The spinless Salpeter equation for a particle of mass 1 in a Coulomb potential with a Gaussian well

In the continuum in three dimensions (ħ = c = 1), H = √(p² + 1) + V(r), with V = −0.2/r − 0.3e^(−0.5r²). Bound the lowest level E for ℓ = 0, 1 and 3. Gaps are relative to the binding energy below 1.

Bounds are rounded outwards (lower ones down, upper ones up); those from the best φ have an extra margin of 10⁻⁸. Gaps and other percentages come from the printed numbers.

Two local substitutes for the root give lower bounds. One is Herbst's inequality, which in the sector ℓ is |p| ≥ C/r with C = 2Γ(ℓ/2 + 1)²/Γ(ℓ/2 + ½)². It's applied after √(p² + 1) ≥ s|p| + √(1 − s²) for any s in [0, 1]. The other uses that the square root is operator monotone: for any φ(r), 1 + p² ≥ M = 1 + φ′ + (2ℓ + 2)φ/r − φ², so H ≥ V + √M if M ≥ 0. From above, the root lies below each tangent (1 + p² + μ²)/(2μ), which gives a Schrödinger operator, and Ritz's method can take it exactly in momentum space. All bounds are proved in interval arithmetic. Brackets show the gap to the best bound on the other side.

For ℓ = 0, where the binding energy is about 0.0415 (uncertified):
- With C = 2/π and s = 0.57, V + 0.57C/r ≥ −0.01961, with its minimum at r ≈ 0.95, and the mass adds about 0.82164, so E ≥ 0.802 (377%).
- φ = 0.2/r + 1.67r/(4 + r²) gives M = 0.16/r² + 1 + 4.342/(4 + r²) − 6.1289r²/(4 + r²)² and E ≥ 0.9398 (45%), tightest at r ≈ 0.54 and 3.6.
- φ = 0.042/r + r/(4 + r²) + 1.45/(5 + r) gives M = 0.040236/r² + 1 + 2.7782/(r(5 + r)) + 2.916/(4 + r²) − 3.5525/(5 + r)² − 2.9r/((5 + r)(4 + r²)) − 3r²/(4 + r²)² and E ≥ 0.9484 (24%), tightest at r ≈ 0.94 and 3.9.
- φ = 0.042/r + 2.2r/(4 + r²) + 1.56/(5 + r) − 0.42r e^(−0.5r) gives M = 0.040236/r² + 1 + 2.98896/(r(5 + r)) − 1.22472e^(−0.5r) + 0.21r e^(−0.5r) + 6.4152/(4 + r²) − 3.9936/(5 + r)² + 1.3104r e^(−0.5r)/(5 + r) − 6.864r/((5 + r)(4 + r²)) − 0.1764r²e^(−r) + 1.848r²e^(−0.5r)/(4 + r²) − 9.24r²/(4 + r²)² and E ≥ 0.9548 (9.0%), tightest at r ≈ 4.0 and 6.7.
- The best φ solves a Klein–Gordon problem: a validated node count shows 1 + p² ≥ max(0.9566 − V, 0)², so E ≥ 0.9566 (4.7%).
- The nonrelativistic tangent μ = 1 adds 1 to the level of p²/2 + V, at most −0.03291, so E ≤ 0.9671 (25%).
- The tangent μ = 1.064 adds about 1.00192 to the level of p²/2.128 + V, at most −0.03657, so E ≤ 0.9654 (21%).
- The radial function e^(−0.44r) has ⟨V⟩ ≈ −0.12489 and ⟨p²⟩ = 0.1936, so Jensen's inequality would put its kinetic term below 1.09253. Its momentum density, ∝ p²/(p² + 0.1936)⁴, gives about 1.08612, so E ≤ 0.9613 (11%).
- Polynomials of 4, 6 and 8 terms times e^(−0.6r) give E ≤ 0.958631, 0.958548 and 0.958547 (1.4 s).
So 0.9566 ≤ E ≤ 0.958547, a gap of 4.7%. The last Ritz step gained under 0.1% of that.

For ℓ = 1, where the binding energy is about 0.00504 (uncertified):
- With C = π/2 and s = 0.25, V + 0.25C/r ≥ 0, with its minimum at r → ∞, and the mass adds about 0.968246, so E ≥ 0.9682 (531%).
- φ = 1.5/r gives M = 2.25/r² + 1 and E ≥ 0.99107 (77%), tightest at r ≈ 11.
- φ = 0.44/r + 0.1018r/(5 + r) gives M = 1.1264/r² + 1 + 0.419416/(5 + r) − 0.1018r/(5 + r)² − 0.01036324r²/(5 + r)² and E ≥ 0.99479 (3.3%), tightest at r ≈ 14 and ∞.
- φ = 0.444/r + 0.1007r/(5 + r) − 0.042e^(−0.2r) gives M = 1.134864/r² + 1 − 0.130704e^(−0.2r)/r + 0.0084e^(−0.2r) + 0.4140784/(5 + r) − 0.001764e^(−0.4r) + 0.0084588r e^(−0.2r)/(5 + r) − 0.1007r/(5 + r)² − 0.01014049r²/(5 + r)² and E ≥ 0.994910 (0.95%), tightest at r ≈ 19.
- The best φ gives E ≥ 0.9949566 (0.026%).
- The nonrelativistic tangent μ = 1 adds 1 to the level of p²/2 + V, at most −0.00501107, so E ≤ 0.9949890 (0.64%).
- The tangent μ = 1.0051 adds about 1.00001294 to the level of p²/2.0102 + V, at most −0.00503684, so E ≤ 0.9949761 (0.39%).
- The radial function r e^(−0.1r) has ⟨V⟩ ≈ −0.01000992 and ⟨p²⟩ = 0.01, so Jensen's inequality would put its kinetic term below 1.00498757. Its momentum density, ∝ p⁴/(p² + 0.01)⁶, gives about 1.00497181, so E ≤ 0.9949619 (0.11%).
- Polynomials of 4, 6 and 8 terms times r e^(−0.2r) give E ≤ 0.9950170, 0.9949613 and 0.9949579 (1.3 s).
So 0.9949566 ≤ E ≤ 0.9949579, a gap of 0.026%.

For ℓ = 3, where the binding energy is about 0.00125 (uncertified):
- With C = 9π/8 and s = 0.11, V + 0.11C/r ≥ 0, with its minimum at r → ∞, and the mass adds about 0.993932, so E ≥ 0.99393 (386%).
- φ = 3.5/r gives M = 12.25/r² + 1 and E ≥ 0.99836 (31%), tightest at r ≈ 61.
- φ = 0.243/r + 0.05003r/(5 + r) gives M = 1.641951/r² + 1 + 0.42595542/(5 + r) − 0.05003r/(5 + r)² − 0.0025030009r²/(5 + r)² and E ≥ 0.9987473 (0.12%), tightest at r ≈ 68.
- φ = 0.1776/r + 0.034482r/(5 + r) + 0.0155273r/√(100 + r²) gives M = 1.21165824/r² + 1 + 0.2980899936/(5 + r) + 0.13423040304/√(100 + r²) − 0.034482r/(5 + r)² − 0.001189008324r²/(5 + r)² − 0.0010708247172r²/((5 + r)√(100 + r²)) − 0.00024109704529r²/(100 + r²) − 0.0155273r²/(100 + r²)^(3/2) and E ≥ 0.998748752 (0.0015%), tightest at r = ∞.
- The best φ gives E ≥ 0.998748760642 (0.00079%).
- The nonrelativistic tangent μ = 1 adds 1 to the level of p²/2 + V, at most −0.00124999900, so E ≤ 0.9987500010 (0.099%).
- The tangent μ = 1.0013 adds about 1.000000843903 to the level of p²/2.0026 + V, at most −0.001251624000, so E ≤ 0.9987492200 (0.037%).
- The radial function r³ e^(−0.05r) has ⟨V⟩ ≈ −0.00250000000 and ⟨p²⟩ = 0.0025, so Jensen's inequality would put its kinetic term below 1.00124921973. Its momentum density, ∝ p⁸/(p² + 0.0025)¹⁰, gives about 1.00124877628, so E ≤ 0.9987487763 (0.0013%).
- Polynomials of 4, 6 and 8 terms times r³ e^(−0.05r) give E ≤ 0.998748770670, 0.998748770582 and 0.998748770564 (1.3 s).
So 0.998748760642 ≤ E ≤ 0.998748770564, a gap of 0.00079%. The last Ritz step gained 0.18% of that.

The step from ℓ = 0 to ℓ = 1 is therefore between 0.0364 and 0.0384.